Intermediate Hamiltonians for the Morse potential

In the continuum in three dimensions, H = −∇² + V(r) (ħ = 1, mass ½), with V(r) = 80(12e^(−2r) − 2e^(−r)). Bound the lowest level E with ℓ = 2 and with ℓ = 3, by splitting off a solvable Coulomb Hamiltonian H₀ and projecting the rest on N functions. Errors, in brackets, are relative to the binding energy.

Bounds are rounded outwards (lower ones down, upper ones up), and the Sturmians' κ and Z in the safe direction. Errors come from the printed numbers.

Write H = H₀ + W with W > 0. By Cauchy–Schwarz, W ≥ Σ|i⟩(B⁻¹)ᵢⱼ⟨j| for any N functions, where Bᵢⱼ = ⟨i|1/W|j⟩. Bazley takes H₀'s lowest eigenstates, so the levels are bounded below by those of an N×N matrix, but capped at the first level of H₀ that is left out. Ritz's upper bound uses ⟨i|W|j⟩ in place of B⁻¹. Integrals and eigenvalues are enclosed in interval arithmetic, and errors are measured from the middle of a validated node count's interval. The tables give that matrix's lowest eigenvalue, the cap, and the resulting bounds.

For ℓ = 2, −3.5262 < E < −3.5261, and the next level is between −0.6755 and −0.6754. The base potential −18/r leaves W = 18/r − 160e^(−r) + 960e^(−2r). H₀'s levels begin −9, −81/16 and −3.24, and its first two reduced radial functions are r³e^(−3r) and (1 − 3r/4)r³e^(−9r/4). In the first, ⟨1/W⟩ ≈ 0.06698934, whose inverse 14.9277 replaces ⟨W⟩ ≈ 91.7579. For N = 2, with normalized functions, B ≈ [[0.0669893, −0.216731], [−0.216731, 1.23968]] and B⁻¹ ≈ [[34.3659, 6.00813], [6.00813, 1.85705]].
N | matrix's lowest | cap | lower | Ritz | lower, next level
1 | 5.928 | −81/16 | −5.07 (44%) | 82.8 (2450%) | −5.07 (651%)
2 | −4.417 | −3.24 | −4.42 (25%) | 0.83 (124%) | −3.24 (380%)
3 | −4.404 | −9/4 | −4.41 (25%) | −2.70 (23%) | −2.25 (233%)
4 | −4.337 | −81/49 | −4.34 (23%) | −3.05 (14%) | −1.654 (145%)
6 | −4.218 | −1 | −4.22 (20%) | −3.26 (7.5%) | −1.191 (76%)
The cap sets the lower bound on E at N = 1.

The deeper base −33/r, tuned for N = 6, has the levels −30.25, −1089/64 and −10.89. In its lowest state, ⟨1/W⟩ ≈ 0.00500547, whose inverse 199.781 replaces ⟨W⟩ ≈ 271.621. For N = 2, with normalized functions, B ≈ [[0.00500547, −0.00383501], [−0.00383501, 0.0271885]] and B⁻¹ ≈ [[223.988, 31.5941], [31.5941, 41.2367]].
N | matrix's lowest | cap | lower | Ritz | lower, next level
1 | 169.5 | −1089/64 | −17.1 (385%) | 242 (6960%) | −17.1 (2430%)
2 | 18.52 | −10.89 | −10.89 (209%) | 49.7 (1510%) | −10.9 (1510%)
3 | −2.560 | −7.5625 | −7.57 (115%) | 1.67 (147%) | −7.57 (1020%)
4 | −3.5104 | −1089/196 | −5.56 (58%) | −3.41 (3.3%) | −5.56 (723%)
6 | −3.5373 | −121/36 | −3.538 (0.34%) | −3.488 (1.1%) | −3.37 (399%)
The cap sets the lower bound on E at N = 1, 2, 3 and 4.

Bound Coulomb states are not complete, but the Sturmians Sₙ, which are r³ e^(−κr) times Laguerre polynomials orthonormal in the weight 1/r, are. With a base −Z/r, they make H₀ + κ² diagonal, with entries 2κ(n + 3) − Z for n = 0, 1, …. Projecting W on Sₙ/r then proves E ≥ −κ² if that diagonal plus B⁻¹ is positive, and no omitted entry is negative. Any Z ≥ 18 keeps W positive, and Z is taken about as large as the omitted entries allow. The Ritz column uses its own κ, at which −κ² is its result. For N = 1, κ = 2.25 and Z = 18 give the entries −4.5 and 0, and B⁻¹ ≈ 13.6270 lifts the first to 9.1. For N = 2, κ = 1.972 and Z = 19.7 give the entries −7.868, −3.924 and 0.02. Then B ≈ [[0.06597752, −0.07860531], [−0.07860531, 0.1528084]], and the sum [[31.2823, 20.1391], [20.1391, 12.9798]] has determinant 0.45.
N | κ | Z | lower | Sturmian Ritz | time
1 | 2.25 | 18 | −5.07 (44%) | −0.96 (73%) | 0.1 s
2 | 1.972 | 19.7 | −3.89 (10%) | −2.52 (29%) | 0.3 s
3 | 1.91 | 22.9 | −3.65 (3.5%) | −2.78 (21%) | 0.5 s
4 | 1.895 | 26.5 | −3.592 (1.9%) | −3.27 (7.3%) | 0.6 s
6 | 1.8816 | 33 | −3.541 (0.42%) | −3.459 (1.9%) | 1.0 s
From below, these Sturmians don't beat the best result with six bound states.

For ℓ = 3, −2.7643 < E < −2.7642, and the next level is between −0.2433 and −0.2432. With the base −18/r, H₀'s levels begin −81/16, −3.24 and −9/4, and its first two reduced radial functions are r⁴e^(−9r/4) and (1 − 9r/20)r⁴e^(−9r/5). In the first, ⟨1/W⟩ ≈ 0.721407, whose inverse 1.38618 replaces ⟨W⟩ ≈ 18.9086. For N = 2, with normalized functions, B ≈ [[0.721407, −0.516695], [−0.516695, 0.788759]] and B⁻¹ ≈ [[2.61142, 1.71067], [1.71067, 2.38843]].
N | matrix's lowest | cap | lower | Ritz | lower, next level
1 | −3.676 | −3.24 | −3.68 (33%) | 13.9 (603%) | −3.24 (1230%)
2 | −3.540 | −9/4 | −3.54 (28%) | −2.27 (18%) | −2.25 (825%)
3 | −3.352 | −81/49 | −3.36 (22%) | −2.44 (12%) | −1.66 (582%)
4 | −3.244 | −81/64 | −3.25 (18%) | −2.47 (11%) | −1.27 (422%)
6 | −3.148 | −0.81 | −3.15 (14%) | −2.48 (10%) | −0.810 (233%)

The deeper base −33/r, tuned for N = 6, has the levels −1089/64, −10.89 and −7.5625. In its lowest state, ⟨1/W⟩ ≈ 0.0166283, whose inverse 60.1384 replaces ⟨W⟩ ≈ 112.988. For N = 2, with normalized functions, B ≈ [[0.01662832, −0.01780010], [−0.01780010, 0.08492678]] and B⁻¹ ≈ [[77.5342, 16.2507], [16.2507, 15.1809]].
N | matrix's lowest | cap | lower | Ritz | lower, next level
1 | 43.12 | −10.89 | −10.89 (294%) | 96.0 (3570%) | −10.9 (4380%)
2 | −0.068 | −7.5625 | −7.57 (174%) | 8.6 (411%) | −7.57 (3010%)
3 | −2.7807 | −1089/196 | −5.56 (101%) | −2.59 (6.3%) | −5.56 (2190%)
4 | −2.7851 | −1089/256 | −4.26 (54%) | −2.60 (5.9%) | −4.26 (1650%)
6 | −2.7853 | −2.7225 | −2.786 (0.79%) | −2.64 (4.5%) | −2.73 (1020%)
The cap sets the lower bound on E at N = 1, 2, 3 and 4.

With Sturmians, the entries are 2κ(n + 4) − Z. For N = 1, κ = 1.84 and Z = 18.2 give the entries −3.48 and 0.2, and B⁻¹ ≈ 3.55227 lifts the first to 0.072. For N = 2, κ = 1.726 and Z = 20.7 give the entries −6.892, −3.44 and 0.012. Then B ≈ [[0.1308037, −0.05402573], [−0.05402573, 0.08615675]], and the sum [[3.42513, 6.46949], [6.46949, 12.2235]] has determinant 0.013.
N | κ | Z | lower | Sturmian Ritz | time
1 | 1.84 | 18.2 | −3.39 (23%) | −1.41 (49%) | 0.1 s
2 | 1.726 | 20.7 | −2.98 (7.8%) | −1.46 (47%) | 0.3 s
3 | 1.695 | 23.7 | −2.88 (4.2%) | −2.40 (13%) | 0.5 s
4 | 1.676 | 26.8 | −2.809 (1.6%) | −2.40 (13%) | 1.2 s
6 | 1.6669 | 33 | −2.779 (0.53%) | −2.696 (2.5%) | 1.1 s
From below, six Sturmians beat the best result with six bound states.